Two electrons on a sphere, between two solvable couplings

Two electrons on the surface of a sphere in ℝ³ have H = −½(∇₁² + ∇₂²) + V, with V = 1/r along the chord r, for unit radius. For a radius of 1 bohr the energy is E hartree. E is the lowest level of symmetry ¹D°, whose states are functions of r times (x₁y₂ − x₂y₁)(z₁ − z₂) + (x₁z₂ − x₂z₁)(y₁ − y₂).

Bounds are rounded outwards (lower ones down, upper ones up), and λ's fraction of the way between the solvable couplings is rounded down. Relative errors come from the printed numbers.

Write the state as f(r) times the free state with orbital momenta 1 and 2. On f, H = 4 + K + V, and means ⟨…⟩ have the weight r⁵(4 − r²) on [0, 2]. Here Krᵏ = ¼k(k + 8) rᵏ − k(k + 4) rᵏ⁻². With V = λ/r and ε = E − 4, f = Σcₖrᵏ needs k(k + 4)cₖ = λcₖ₋₁ + [¼(k − 2)(k + 6) − ε]cₖ₋₂, with c₀ = 1.

At λ = 0, f = 1 has ε = 0.

To end at degree 1 the series needs ε = 9/4, and then c₁ = (1/5)λ and c₂ = −3/16 + (1/60)λ². The largest zero of c₂, λ² = 45/4, λ ≈ 3.35410, gives the nodeless ground state f ≈ 1 + 0.6708r.

ε(λ) is concave, being a minimum of linear functions, and λ = 1 lies at least 0.29814 of the way from 0 to 3.35410, so ε ≥ 0.29814 × 9/4 ≥ 0.670. The two exact states, used as trial states, give the tangents 1 × 0.68571 ≤ 0.6858 and 9/4 − 2.3541 × 0.65781 ≤ 0.7015, whose slopes are their means of 1/r.

At λ = 1 itself, take ε = 0.2, the best from a scan, and stop at degree 1, working with exact coefficients and rounding only for display:
f ≈ 1 + 0.2r
(K + V − 0.2)f ≈ 0.4100r.
Both are positive, so Barta gives ε ≥ 0.2.

⟨Krᵏ⟩ = 0 and ⟨r⟩ = 32/21 give ⟨r²⟩ = 12/5. So Barta's unrounded f has ⟨f²⟩ ≈ 1.7055, mean 0.2 + 0.481706 and variance 0.004508. The second level is 5 at λ = 0, and it rises with λ, so Temple subtracts 0.004508/(5 − 0.681706).

Against the estimate ε ≈ 0.68083911 from 14 powers:
method | ε | relative error
chord | ≥ 0.670 | 1.6%
series of degree 1 | ≥ 0.2 | 71%
Temple | ≥ 0.68066 | 0.026%
better tangent | ≤ 0.6858 | 0.73%
mean of Barta's f | ≤ 0.68171 | 0.13%
Hence 4.68066 ≤ E ≤ 4.68171.